Bottom of the lowest band, from local energies, in an orthorhombic lattice with space group Pmn2₁

A particle in the infinite continuum has H = −∇² + V, where

V = 0.4 C₁ − 0.5 C₂ − 0.5 C₃ + 0.5 C₄
C₁ = cos y
C₂ = cos x sin y
C₃ = cos x cos z
C₄ = sin y sin z

The coordinates are the phases bᵢ·r of the cell's reciprocal basis, so ∇² = ∂x² + 1.5∂y² + 2∂z², with energies in units of ħ²b₁²/2m. Reciprocal vectors G = (h, j, l) have integer entries, and |G|² = h² + 1.5j² + 2l². Bound the least energy E₀, which is measured from V's mean.

Bounds are rounded outwards (lower ones down, upper ones up). Percentages come from the printed numbers.

Term by term V ≥ −(0.4×1 + 0.5×1 + 0.5×1 + 0.5×1) = −1.9, and subdividing the cell proves V ≥ v = −1.3. To improve on E₀ ≥ −1.3, write H = (∇ + ∇S)†·(∇ + ∇S) + ε, with S real and periodic. Here ε = V + ∇²S − |∇S|² is the local energy of exp(−S). The first term is nonnegative and annihilates exp(−S), so min ε ≤ E₀ ≤ max ε (Barta).

Build S from C₁, C₂, C₃ and C₄. Each symmetrized wave C below has −∇²C = tC, so its coefficient in ∇Cᵢ·∇Cⱼ is that in CᵢCⱼ times (tᵢ + tⱼ − t)/2.

wave | t | size at most
C₁ | 1.5 | 1
C₂ | 2.5 | 1
C₃ | 3 | 1
C₄ | 3.5 | 1
C₅ = cos x sin z | 3 | 1
C₆ = sin y cos z | 3.5 | 1
C₇ = cos 2x | 4 | 1
C₈ = cos x cos y cos z | 4.5 | 1
C₉ = cos 2y | 6 | 1
C₁₀ = cos x sin 2y | 7 | 1
C₁₁ = cos 2x sin y cos z | 7.5 | 1
C₁₂ = sin 2y sin z | 8 | 1
C₁₃ = cos 2z | 8 | 1
C₁₄ = cos x cos 2y sin z | 9 | 1
C₁₅ = cos 2x cos 2y | 10 | 1
C₁₆ = cos x sin y sin 2z | 10.5 | 1
C₁₇ = cos 2x cos 2z | 12 | 1
C₁₈ = cos 2y cos 2z | 14 | 1

C₁² = 1/2 + (1/2) C₉, so |∇C₁|² = 3/4 − (3/4) C₉
C₁C₂ = (1/2) C₁₀, so ∇C₁·∇C₂ = −(3/4) C₁₀
C₁C₃ = C₈, so ∇C₁·∇C₃ = 0
C₁C₄ = (1/2) C₁₂, so ∇C₁·∇C₄ = −(3/4) C₁₂
C₂² = 1/4 + (1/4) C₇ − (1/4) C₉ − (1/4) C₁₅, so |∇C₂|² = 5/8 + (1/8) C₇ + (1/8) C₉ + (5/8) C₁₅
C₂C₃ = (1/2) C₆ + (1/2) C₁₁, so ∇C₂·∇C₃ = (1/2) C₆ − (1/2) C₁₁
C₂C₄ = (1/2) C₅ − (1/2) C₁₄, so ∇C₂·∇C₄ = (3/4) C₅ + (3/4) C₁₄
C₃² = 1/4 + (1/4) C₇ + (1/4) C₁₃ + (1/4) C₁₇, so |∇C₃|² = 3/4 + (1/4) C₇ − (1/4) C₁₃ − (3/4) C₁₇
C₃C₄ = (1/2) C₁₆, so ∇C₃·∇C₄ = −C₁₆
C₄² = 1/4 − (1/4) C₉ − (1/4) C₁₃ + (1/4) C₁₈, so |∇C₄|² = 7/8 − (1/8) C₉ + (1/8) C₁₃ − (7/8) C₁₈

For S = s₁C₁ + s₂C₂ + s₃C₃ + s₄C₄, ε has mean −0.75 s₁² − 0.625 s₂² − 0.75 s₃² − 0.875 s₄², and its terms include C₁ times 0.4 − 1.5 s₁, C₂ times −0.5 − 2.5 s₂, C₃ times −0.5 − 3 s₃ and C₄ times 0.5 − 3.5 s₄.

The coefficients 4/15, −0.2, −1/6 and 1/7 would make ∇²S cancel V. Tuned for a term-by-term estimate, S = 0.26 C₁ − 0.2 C₂ − 0.16 C₃ + 0.14 C₄ gives
ε = −0.11205 + 0.01 C₁ − 0.02 C₃ + 0.01 C₄ + 0.042 C₅ − 0.032 C₆ − 0.0114 C₇ + 0.04815 C₉ − 0.078 C₁₀ + 0.032 C₁₁ + 0.0546 C₁₂ + 0.00395 C₁₃ + 0.042 C₁₄ − 0.025 C₁₅ − 0.0448 C₁₆ + 0.0192 C₁₇ + 0.01715 C₁₈.
The waves add up to at most 0.4903 in size, so E₀ ≥ −0.603.

Tuned for the true minimum, S = 0.2 C₁ − 0.16 C₂ − 0.15 C₃ + 0.13 C₄ gives
ε = −0.0776625 + 0.1 C₁ − 0.1 C₂ − 0.05 C₃ + 0.045 C₄ + 0.0312 C₅ − 0.024 C₆ − 0.008825 C₇ + 0.0289125 C₉ − 0.048 C₁₀ + 0.024 C₁₁ + 0.039 C₁₂ + 0.0035125 C₁₃ + 0.0312 C₁₄ − 0.016 C₁₅ − 0.039 C₁₆ + 0.016875 C₁₇ + 0.0147875 C₁₈.
At (0, π, 3π/2), ε ≈ −0.271, and subdivision proves −0.282 ≤ ε ≤ 0.21 everywhere.

Since min ε is concave in S, it can be maximized numerically, and then proved by subdivision. The listed waves join S in order of their terms' sizes in the last ε above. The shortfall is measured from the upper end of −0.11417 ≤ E₀ ≤ −0.11416, which Ritz's method and a Schur complement give in 577 fully symmetric functions (the ground state is positive, so it has that symmetry).

waves in S | rounded coefficients of C₁, C₂, C₃, C₄ | E₀ ≥ | relative shortfall | time
C₁, C₂, C₃ and C₄ | 0.21, −0.16, −0.15, 0.13 | −0.278 | 144% | 88 ms
+ C₁₀, C₁₂ | 0.23, −0.18, −0.16, 0.13 | −0.239 | 109% | 0.2 s
+ C₅, C₁₄, C₁₆ | 0.19, −0.17, −0.17, 0.13 | −0.230 | 101% | 0.2 s
+ C₆, C₉, C₁₁, C₁₅, C₁₇ | 0.25, −0.20, −0.17, 0.14 | −0.150 | 31% | 0.5 s
+ C₇, C₈, C₁₃, C₁₈ | 0.25, −0.20, −0.17, 0.14 | −0.131 | 15% | 2.5 s
+ 18 more from the previous row's ε | 0.26, −0.20, −0.16, 0.14 | −0.1227 | 7.5% | 0.98 s

The dual of the first row minimizes the energy over densities subject only to the uncertainty relation ⟨−∇²⟩ ≥ (9/16) ⟨C₁⟩²/⟨3/4 − (3/4) C₉⟩ and those for other mixtures of C₁, C₂, C₃ and C₄. These means are uncertified:

mean of | relaxed density | ground state
C₁ | −0.34 | −0.24
C₂ | 0.27 | 0.10
C₃ | 0.19 | 0.08
C₄ | −0.21 | −0.07
−∇² | 0.20 | 0.11

Second-order perturbation theory gives −0.4²×(1/2)/1.5 − 0.5²×(1/4)/2.5 − 0.5²×(1/4)/3 − 0.5²×(1/4)/3.5 ≈ −0.1170, which is provably too low, by about 2.5% of |E₀|.